Model of an ion on a combination sideband and a blue sideband: lowest level of a sector

A doublet (σz = ±1, σ₊ = σ₋† = |↑⟩⟨↓|) couples to untruncated oscillators a and b. In units of a's quantum,
H = a†a + 1.5b†b + 2.5σz + 0.25(abσ₊ + a†b†σ₋) + (a†σ₊ + aσ₋).
Enclose the lowest energy E among the states that H connects to |0,0,↑⟩ (no quanta in a, none in b).

Bounds are rounded outwards (lower ones down, upper ones up). Gaps, misses and percentage errors come from the printed numbers.

aσ₋ annihilates |0,0,↑⟩, and a†b†σ₋ and a†σ₊ alternately generate |0,0,↑⟩, |1,1,↓⟩, |2,1,↑⟩, |3,2,↓⟩, |4,2,↑⟩, …. In this chain d(n) = ⟨n|H|n⟩ and β(n) = ⟨n−1|H|n⟩², counting sites from 0.
|2j,j,↑⟩: d(2j) = 2j + 1.5j + 2.5 = 3.5j + 2.5, β(2j) = 2j.
|2j+1,j+1,↓⟩: d(2j+1) = (2j+1) + 1.5(j+1) − 2.5 = 3.5j, β(2j+1) = 0.0625(2j+1)(j+1).
Thus d = 2.5, 0, 6, 3.5, 9.5, 7, 13, 10.5, … and β = 0, 0.0625, 2, 0.375, 4, 0.9375, 6, 1.75, ….

For any weight q > 0, a link can lower the energy by at most qψ(n)² + (β/q)ψ(n−1)², by a completed square. So H ≥ diag R, with R(n) = d(n) − q(n) − β(n+1)/q(n+1) and q(0) = 0. The weights q(2j) = 1.25(2j) and q(2j+1) = 0.0625(2j+1) give
R(2j) = 3.5j + 2.5 − 1.25(2j) − (j+1) = 1.5,
R(2j+1) = 3.5j − 0.0625(2j+1) − 0.8 = 3.375j − 0.8625.
So R = 1.5, −0.8625, 1.5, 2.5125, 1.5, … and E ≥ R(1) = −0.8625.

Now keep sites 0 to 4 exact. For the tail, q(2j) = 1.6(2j) and q(2j+1) = 2j+1 give
R(2j) = 3.5j + 2.5 − 1.6(2j) − 0.0625(j+1) = 0.2375j + 2.4375,
R(2j+1) = 3.5j − (2j+1) − 0.625 = 1.5j − 1.625.
Beyond site 4, R(n) ≥ R(5) = 1.375 ≥ x = −0.343, so there the pivots of H − x, eliminated inwards by p(n) = d(n) − x − β(n+1)/p(n+1), are at least q(n). From q(5) = 5, rounding down:
p(4): 9.843 − 0.9375/5 → 9.655
p(3): 3.843 − 4/9.655 → 3.428
p(2): 6.343 − 0.375/3.428 → 6.233
p(1): 0.343 − 2/6.233 → 0.022
p(0): 2.843 − 0.0625/0.022 → 0.002
All are positive, so E ≥ −0.343. The state ψ = (4, −50, 11, −2) has Σψ² = 2641 and Σdψ² = 40 + 726 + 14 = 780, and the links subtract 2(200√0.0625 + 550√2 + 22√0.375) ≥ 1682.5, so ⟨H⟩ ≤ (780 − 1682.5)/2641 ≤ −0.341.

The coupling lowers the level by S = d(1) − E ≈ 0.343. Each row is a separate certificate, whose pivots keep more digits than the worked ones.
last site kept | lower (pivots) | upper (chain cut there) | gap/S | time
1 | −0.65 | −0.02 | 1.8 | 3 ms
2 | −0.3436 | −0.3376 | 0.017 | 2 ms
3 | −0.34319 | −0.34226 | 0.0027 | 3 ms
4 | −0.342835 | −0.342822 | 3.8e-5 | 3 ms
5 | −0.34283110 | −0.34283031 | 2.3e-6 | 3 ms
6 | −0.342830873 | −0.342830861 | 3.5e-8 | 3 ms

The bound −0.8625 misses by 152% of S, of which 26% is ⟨R⟩ − R(1) and 74% the dropped squares. Uncertified, ⟨a†a⟩ ≈ 1.04, ⟨b†b⟩ ≈ 0.994 and ⟨σz⟩ ≈ −0.888.

Second-order perturbation theory about site 1 gives 0 − 0.0625/2.5 − 2/6 ≈ −0.3583, which is too low by 4.5% of S.

With the couplings scaled by λ, new round weights, and the miss and S taken from each row's upper bound:
λ | bound from the least R | E | its miss/S
0.25 | −0.0563 | [−0.0224, −0.0223] | 152%
0.5 | −0.2250 | [−0.0886, −0.0885] | 154%
1.5 | −1.875 | [−0.738, −0.737] | 154%
2 | −3.45 | [−1.25, −1.24] | 178%
3 | −7.25 | [−2.58, −2.57] | 182%